Anticommuting sets for an Ising model with Dzyaloshinskii–Moriya terms on a triangle

Each site has a spin ½ with Pauli matrices X, Y, Z, and a string is a product of these. Enclose the lowest eigenvalue E₀ of
  (a) H = −4Z₁Z₂ − 2Z₁Z₃ − 2Z₂Z₃ + X₁Z₂ − Z₁X₂ + X₁Z₃ − Z₁X₃ + X₂Z₃ − Z₂X₃
  (b) H = −Z₁Z₂ − Z₁Z₃ − Z₂Z₃ + X₁Z₂ − Z₁X₂ + X₁Z₃ − Z₁X₃ + X₂Z₃ − Z₂X₃

Bounds are rounded outwards (lower ones down, upper ones up). Percentages come from the rounded numbers as printed.

(a) Giving each term its own lowest eigenvalue, E₀ ≥ −14. These terms anticommute:
  Z₁Z₂ with X₁Z₂, Z₁X₂, X₁Z₃, X₂Z₃
  Z₁Z₃ with X₁Z₂, X₁Z₃, Z₁X₃, Z₂X₃
  Z₂Z₃ with Z₁X₂, Z₁X₃, X₂Z₃, Z₂X₃
  X₁Z₂ with Z₁X₃, X₂Z₃
  Z₁X₂ with X₁Z₃, Z₂X₃
  X₁Z₃ with Z₂X₃
  Z₁X₃ with X₂Z₃
A sum Σ aP of mutually anticommuting strings squares to Σ a², so it is at least −√(Σ a²). Splitting the terms into such groups,
  X₁Z₂ − 4Z₁Z₂ + X₂Z₃ ≥ −√(1 + 16 + 1) = −3√2
  −Z₁X₃ − 2Z₂Z₃ ≥ −√(1 + 4) = −√5
  −Z₂X₃ + X₁Z₃ − 2Z₁Z₃ ≥ −√(1 + 1 + 4) = −√6
  −Z₁X₂ ≥ −1
and E₀ ≥ −1 − 3√2 − √5 − √6 ≥ −9.9282.

Putting a = ⟨P⟩ gives Σ⟨P⟩² ≤ 1 on any such set. These inequalities can be added with weights, even where the sets overlap. The weighted sets
  2 × {Z₁Z₂, Z₁X₂, X₁Z₃}
  1 × {Z₁Z₃, X₁Z₂, Z₁X₃}
  1 × {Z₁Z₃, X₁Z₃, Z₂X₃}
  2 × {Z₁Z₂, X₁Z₂, X₂Z₃}
  1 × {Z₂Z₃, Z₁X₂, Z₂X₃}
  1 × {Z₂Z₃, Z₁X₃, X₂Z₃}
add up to 4⟨Z₁Z₂⟩² + 2⟨Z₁Z₃⟩² + 2⟨Z₂Z₃⟩² + 3⟨X₁Z₂⟩² + 3⟨Z₁X₂⟩² + 3⟨X₁Z₃⟩² + 2⟨Z₁X₃⟩² + 3⟨X₂Z₃⟩² + 2⟨Z₂X₃⟩² ≤ 8. By Cauchy–Schwarz, with each squared coupling divided by its coefficient in that sum,
  ⟨H⟩² ≤ 8·(16/4 + 4/2 + 4/2 + 1/3 + 1/3 + 1/3 + 1/2 + 1/3 + 1/2) = 248/3,
so E₀ ≥ −9.0922.

For an upper bound, take the state (unnormalized, with Z = 1 on ↑):
  5|↑↑↑⟩ + |↑↑↓⟩ − |↓↑↑⟩ on sites 1, 2 and 3, with ⟨X₁Z₂⟩ = ⟨X₁Z₃⟩ = −10/27, ⟨Z₁X₂⟩ = ⟨X₂Z₃⟩ = 0, ⟨Z₁Z₂⟩ = ⟨Z₂Z₃⟩ = 25/27, ⟨Z₁X₃⟩ = ⟨Z₂X₃⟩ = 10/27, ⟨Z₁Z₃⟩ = 23/27
This gives ⟨H⟩ = −4·(25/27) − 2·(23/27) − 2·(25/27) − 10/27 − 10/27 − 10/27 − 10/27 = −236/27 ≤ −8.7407.

Hence −9.0922 ≤ E₀ ≤ −8.7407, a gap of 4.0% of the trial energy's depth below the spectrum's mean (at 0). Numerically (uncertified) E₀ ≈ −8.7957, so the lower bound has 84% of the slack.

(b) Term by term, E₀ ≥ −9. Grouping the terms,
  X₁Z₂ − Z₁Z₂ ≥ −√(1 + 1) = −√2
  −Z₁X₃ + X₂Z₃ − Z₂Z₃ ≥ −√(1 + 1 + 1) = −√3
  −Z₂X₃ + X₁Z₃ − Z₁Z₃ ≥ −√(1 + 1 + 1) = −√3
  −Z₁X₂ ≥ −1
and E₀ ≥ −1 − √2 − 2√3 ≥ −5.8784.

The weighted sets
  1 × {Z₁Z₂, Z₁X₂, X₁Z₃}
  1 × {Z₁Z₃, X₁Z₂, Z₁X₃}
  1 × {Z₁Z₃, X₁Z₃, Z₂X₃}
  1 × {Z₁Z₂, X₁Z₂, X₂Z₃}
  1 × {Z₂Z₃, Z₁X₂, Z₂X₃}
  1 × {Z₂Z₃, Z₁X₃, X₂Z₃}
add up to 2⟨Z₁Z₂⟩² + 2⟨Z₁Z₃⟩² + 2⟨Z₂Z₃⟩² + 2⟨X₁Z₂⟩² + 2⟨Z₁X₂⟩² + 2⟨X₁Z₃⟩² + 2⟨Z₁X₃⟩² + 2⟨X₂Z₃⟩² + 2⟨Z₂X₃⟩² ≤ 6. By Cauchy–Schwarz,
  ⟨H⟩² ≤ 6·(1/2 + 1/2 + 1/2 + 1/2 + 1/2 + 1/2 + 1/2 + 1/2 + 1/2) = 27,
so E₀ ≥ −3√3 ≥ −5.1962.

For an upper bound, take the state:
  7|↑↑↑⟩ + 3|↑↑↓⟩ + |↑↓↓⟩ − 3|↓↑↑⟩ + |↓↓↑⟩ on sites 1, 2 and 3, with ⟨X₁Z₂⟩ = ⟨X₁Z₃⟩ = −14/23, ⟨Z₁X₂⟩ = 4/23, ⟨Z₁Z₂⟩ = ⟨Z₂Z₃⟩ = 49/69, ⟨Z₁X₃⟩ = ⟨Z₂X₃⟩ = 14/23, ⟨Z₁Z₃⟩ = 29/69, ⟨X₂Z₃⟩ = −4/23
This gives ⟨H⟩ = −49/69 − 29/69 − 49/69 − 14/23 − 4/23 − 14/23 − 14/23 − 4/23 − 14/23 = −319/69 ≤ −4.6231.

Hence −5.1962 ≤ E₀ ≤ −4.6231, a gap of 12% of the trial energy's depth below the spectrum's mean (at 0). Numerically E₀ ≈ −4.6272, so the lower bound has over 99% of the slack.